Weighted clusters for the spin-1/2 ring-exchange model on the square-hexagon-dodecagon lattice with centred hexagons, J = (1, 1, 1, 1), K = 0.2

Spins 1/2 sit on the infinite square-hexagon-dodecagon lattice with centred hexagons. Its 2D cell has 14 sites (A1, A2, B1 to B12), and B8(0,1) is B8 shifted by (0,1) cells. Each cell's 30 bonds form four symmetry classes:
class 1, J₁ = 1: B1–B6, B2–B5, B3–B11, B4–B10, B7–B12, B8–B9 (making dimers)
class 2, J₂ = 1: B1–B8(0,1), B2–B3, B4–B7(−1,0), B5–B11, B6–B9(0,1), B10–B12(−1,0) (making dimers)
class 3, J₃ = 1: B1–B2, B3–B4, B5–B12, B6–B7, B8–B10, B9–B11 (making dimers)
class 4, J₄ = 1: A1–B1, A1–B2, A1–B5, A1–B6, A1–B7, A1–B12, A2–B3, A2–B4, A2–B8, A2–B9, A2–B10, A2–B11 (spokes, making six-arm stars)
H = Σ J Sᵢ·Sⱼ + K Σ R counts each bond once, with K = 0.2 and ħ = 1. Each cell has a term R on the rings B1–B6–B9(0,1)–B8(0,1), B2–B3–B11–B5 and B4–B7(−1,0)–B12(−1,0)–B10. It is the cyclic permutation of the four spins plus its inverse. Bound the ground-state energy per site, e.

Bounds are rounded outwards (lower ones down, upper ones up). Gaps and percentages come from the printed numbers.

Let c₁, c₂, c₃, c₄ be the means of ⟨S·S⟩ over each class and r that of ⟨R⟩ over the rings. Then e = (3/7)c₁ + (3/7)c₂ + (3/7)c₃ + (6/7)c₄ + (3/70)r. One bond has S·S = −3/4, 1/4 at total spin 0, 1, with levels −0.75, 0.25. R lies between −2 and 2. Term by term, e ≥ −(15/7) × 0.75 − (3/14) × 0.4 > −1.6929.

Any state bounds e from above. These repeat a unit along the given cell vectors, perhaps with commuting or disjoint gates on top, so that interval arithmetic can evaluate them on the infinite lattice.
optimized unit | repeated by | e ≤
14 unentangled spins | (1,0) (0,1) | −0.3482
one 14-site cluster | (1,0) (0,1) | −0.4821
two 14-site clusters joined by four 4-site gates | (1,0) (1,−2) | −0.5071

For Anderson's cluster bound, spread one cell's total couplings, 6 for c₁, 6 for c₂, 6 for c₃, 12 for c₄ and 0.6 for r, over the matching terms in a cluster, to make an operator W. Averaged over its symmetry copies, ⟨W⟩ = 14e in the ground state, so e ≥ λ/14 for its lowest eigenvalue λ. The weights can be tuned, and other terms added with weights that cancel over equivalent places, since neither changes that average. These are four of 34 clusters tried with tuned weights, each the best trade-off of bound and simplicity in its size range, except IV, picked as a weaker contrast:
I, a square with four of its six neighbours: B1, B6, B9(0,1), B8(0,1), A2(0,1), A1, B7, B10(0,1)
II, a square with its six neighbours: B1, B6, B9(0,1), B8(0,1), A1, A2(0,1), B2, B7, B10(0,1), B11(0,1)
III, A1 with its six neighbours and six further sites: A1, B1, B2, B5, B6, B7, B12, B3, B11, B4(1,0), B8(0,1), B9(0,1), B10(1,0)
IV, a triangle with its six neighbours and four further sites: A1, B1, B6, B2, B7, B5, B12, B8(0,1), B9(0,1), B10(0,1), B11(0,1), B3(0,1), B4(0,1)

The table has certified lower bounds on e, with the number of free weights in brackets. The gap is from a row's best bound to the best trial state's energy, relative to 0.5178, that state's depth below the infinite-temperature energy 3/280.
cluster | sites | bonds by class | equal weights | tuned weights | added pair terms | added four-site terms | gap | seconds
I | 8 | 2+2+2+6 | −0.6946 | −0.5639 (2) | −0.5597 (4) | −0.5565 (14) | 9.5% | 0.2
II | 10 | 2+2+4+8 | −0.6075 | −0.5535 (1) | none free | none free | 9.0% | 0.2
III | 13 | 6+6+3+6 | −0.5808 | −0.5403 (1) | none free | none free | 6.4% | 0.8
IV | 13 | 6+2+6+6 | −0.6453 | −0.5606 (8) | −0.5508 (22) | not run | 8.4% | 2
On III, tuned weights close 55% of the gap from −0.5808, added pair terms none and added four-site terms none.

Number the sites of III from 1 to 13. Each row's terms share its weight evenly.
for | terms | equal weight | mean in a ground state of that W | tuned weight
c₁ | 2–5, 3–4, 6–7 | 3 | −0.209 | 5.1
c₁ | 8–9, 10–13, 11–12 | 3 | −0.605 | 0.9
c₂ | 2–11, 3–8, 4–9, 5–12, 6–10, 7–13 | 6 | −0.271 | 6
c₃ | 2–3, 4–7, 5–6 | 6 | −0.397 | 6
c₄ | 1–2, 1–3, 1–4, 1–5, 1–6, 1–7 | 12 | −0.148 | 12
r | 2–5–12–11, 3–8–9–4, 10–6–7–13 | 0.6 | 0.162 | 0.6
Equal weights let c₁ be −0.605 on 8–9 but −0.209 on the equivalent 2–5. Tuning gives these two terms the weights 0.30 and 1.7, and both means become −0.264 in a mixture of the tuned W's lowest states. For total Sᶻ = 1/2, 3/2, 5/2, 7/2, 9/2, W's lowest levels are −7.5641, −7.4313, −7.1891, −5.8187, −2.4580, and no other sector goes below the least of them. With these rounded weights, interval Cholesky factorization proves W ≥ −7.5642, so e ≥ −0.5403.

So −0.5403 ≤ e ≤ −0.5071, which is 0.1589 to 0.1921 below the unentangled state's −0.3482. Diagonalizing 14 sites with periods (1,0) (0,1) gives an uncertified −0.5381.
uncertified mean | optimum of cluster III | best trial state | difference × coefficient in e
c₁ | −0.2639 | −0.2875 | −0.0101
c₂ | −0.3487 | −0.3045 | 0.0189
c₃ | −0.3760 | −0.3136 | 0.0267
c₄ | −0.1297 | −0.1314 | −0.0015
r | −0.1273 | −0.1491 | −0.0009
The last column adds up to 0.0331, which differs from cluster III's gap of 0.0332 owing to rounding.

Retuning cluster III, without added terms, at other values of K gives these bounds, beside some of its uncertified means:
K | e ≥ | r
−0.4 | −0.6752 | 1.62
−0.2 | −0.6100 | 1.39
0 | −0.5594 | 0.91
0.4 | −0.5754 | −1.33
0.6 | −0.6390 | −1.60
1 | −0.7931 | −1.87
Used as a trial state at another K, the original ground state has energy e + ((3/14)r)(K − 0.2), which can't be below that row's bound. Since e ≤ −0.5071, K = 0.6 gives r ≥ (−0.6390 + 0.5071)/(3/35) ≥ −1.539 and K = −0.2 gives r ≤ (−0.6100 + 0.5071)/(−3/35) ≤ 1.201.